Error bounds on the π population of N3 in 1,3,2-diazaborole

1,3,2-Diazaborole, C₂H₅BN₂, is the planar ring NH–BH–NH–CH–CH, numbered 1 to 5 in that order. The ring atoms lie on a circle in the yz plane, with z pointing from its centre to B2 and numbers increasing from +z towards +y, and outside bonds are radial. Its bonds, and their symmetric copies, are N1–B2 = 1.43, N3–C4 = 1.39, C4–C5 = 1.37, N–H = 1.01, B–H = 1.19 and C–H = 1.09 Å. Ĥ is the Coulomb Hamiltonian of 6 π electrons (30 more are frozen) in 5 orbitals: π₁² π₂² π₃² of Hartree–Fock (RHF) in cc-pVDZ, and the 2 virtual π combinations closest to the STO-3G space. Its rounded integrals define a finite-basis problem, not the continuum one. Energies are in mEh, with totals counted from E(RHF) = −212.302 Eh. The Fock levels are π₁ −546 (27% each on N1 and N3), π₂ −410 (44% each on N1 and N3), π₃ −278 (32% each on C4 and C5), π₄ 328 (44% each on C4 and C5) and π₅ 345 (74% on B2). Percentages are uncertified weights of orbitals on atoms and, below, of vectors in excitations i → a of the RHF determinant (only the largest are listed).

ψ is the lowest of 28 ¹A₁ states (in C₂v), and A is the π population of N3, the number of electrons in its atomic orbital, averaged over its C₂v images. Operators are projected on these states. Atomic orbitals are the valence STO-3G functions, projected on the active orbitals and Löwdin-orthogonalized. Enclose ⟨A⟩ in ψ from the means E, a and standard deviations σ, Δ of Ĥ, A in trial states φ: the normalized Møller–Plesset wavefunctions through a given order. A sharp floor under the second level may be used. Bounds are rounded outwards. Widths are taken from the printed bounds; other table entries, intermediate steps and diagnostics use unrounded values.

As an exception, ratios quoted in the text come from the printed numbers. Bounds on sin θ and the margin after ± are rounded up, and the worst-case cos θ down.

The one-electron matrix of A has the rounded eigenvalues 0 (×3), 0.5 (×2). Filling the unrounded ones from either end with 3 pairs gives A₋ = 0 ≤ A ≤ A₊ = 2. Shell by shell, RHF gives 2×0.2696 (π₁) + 2×0.4401 (π₂) + 2×0.1071 (π₃) ≈ 1.634. The determinant's Δ² = 2×0.182² (π₁ → π₅) + 2×0.162² (π₂ → π₄) + 2×0.115² (π₃ → π₅) ≈ 0.38², and its σ² = 177² is 32% π₃² → π₄², 13% π₂ π₃ → π₄ π₅ and 13% π₁ π₃ → π₄². The second ¹A₁ level (79% π₃ → π₅), rounded down, is β = 340. A verified Cholesky factorization of Ĥ − β plus a rank-one term proves that only ψ lies below it (this step needs the whole matrix, and is not timed below).

Write ψ = φ cos θ + χ sin θ, with χ ⊥ φ. Any admixture of levels above β adds to the spread of φ's energy, so (Temple, Eckart) tan θ ≤ σ/(β − E), which for order 1 is 67.38/(340 + 30.0): at worst, sin θ = 0.1792 and cos θ = 0.9838. If B ⪰ 0 has mean b in φ, Cauchy–Schwarz gives ⟨B⟩ ≥ ⟨ψ|B|φ⟩²/b ≥ (b cos θ − Δ sin θ)²/b for a positive bracket (Weinhold). Here a = 1.631 and Δ = 0.3699. For B = A the bracket is 1.631×0.9838 − 0.3699×0.1792 = 1.538, so ⟨A⟩ ≥ 1.538²/1.631 ≈ 1.45. For B = 2 − A the bracket is 0.369×0.9838 − 0.3699×0.1792 = 0.297, so ⟨A⟩ ≤ 2 − 0.297²/0.369 ≈ 1.77. Without Δ, the bound a ± (A₊ − A₋) sin θ = 1.631 ± 0.359 is 2.2 times as wide.

The same steps for each trial state, with the milliseconds taken to find it, give:
φ | dimension | ms | E | σ | a | Δ | sin θ ≤ | lower | upper
RHF | 1 | <0.1 | 0.0 | 177 | 1.634 | 0.382 | 0.463 | 0.99 | 1.94
order 1 | 16 | 0.2 | −30.0 | 67.4 | 1.631 | 0.370 | 0.180 | 1.45 | 1.77
order 2 | 28 | 0.2 | −34.6 | 27.5 | 1.620 | 0.370 | 0.0734 | 1.55 | 1.68
order 3 | 28 | 0.3 | −35.3 | 11.2 | 1.615 | 0.370 | 0.0299 | 1.591 | 1.638
order 4 | 28 | 0.4 | −35.5 | 4.56 | 1.613 | 0.370 | 0.0122 | 1.604 | 1.623
order 6 | 28 | 0.5 | −35.5 | 0.776 | 1.6121 | 0.370 | 0.00207 | 1.6105 | 1.6137
order 8 | 28 | 0.7 | −35.5 | 0.139 | 1.61194 | 0.370 | 0.000370 | 1.61166 | 1.61222

The RHF value, 1.633543, is first excluded by order 4, and order 8 proves that correlation in this space lowers ⟨A⟩ by 0.02132 to 0.02189. The width at order 8 is 2.6% of 0.0216, the distance from RHF's 1.6335 to the uncertified true 1.6119.

Diagonalization (uncertified) gives E₀ = −35.49 and ⟨A⟩ = 1.611916, and locates the slack. For some of the trial states, the table compares the bound on sin θ that an exact E₀ would allow with the true value, and then shows what the error χ is made of and how much it changes ⟨A⟩:
φ | E − E₀ | Eckart's √((E − E₀)/(β − E₀)) | true sin θ | χ | unsigned cosine of χ and (A − a)φ | linear term, sin 2θ ⟨χ, Aφ⟩ | ⟨A⟩ − a
order 1 | 5.5 | 0.13 | 0.084 | 84% doubles | 0.30 | −0.019 | −0.019
order 2 | 0.91 | 0.050 | 0.034 | 76% doubles | 0.33 | −0.0085 | −0.0086
order 3 | 0.14 | 0.020 | 0.014 | 67% doubles | 0.35 | −0.0035 | −0.0035
order 4 | 0.022 | 0.0077 | 0.0052 | 55% doubles | 0.36 | −0.0014 | −0.0014
order 6 | 0.00052 | 0.0012 | 0.00072 | 48% triples | 0.34 | −0.00018 | −0.00018

At order 2, the bound on sin θ is 2.2 times the truth: it allows for an error only 375 above E₀, while the root-mean-square excitation is 799.

With order 8's sin θ ≤ 0.000370, the same quantity at some other places (* averaged over equivalent places) is bounded too:
place | range | RHF | a | Δ | lower | upper
B2 | [0, 2] | 0.5264 | 0.56488 | 0.591 | 0.56444 | 0.56532
C4* | [0, 2] | 1.1032 | 1.10562 | 0.234 | 1.10544 | 1.10580

This proves the order B2 < C4 < N3.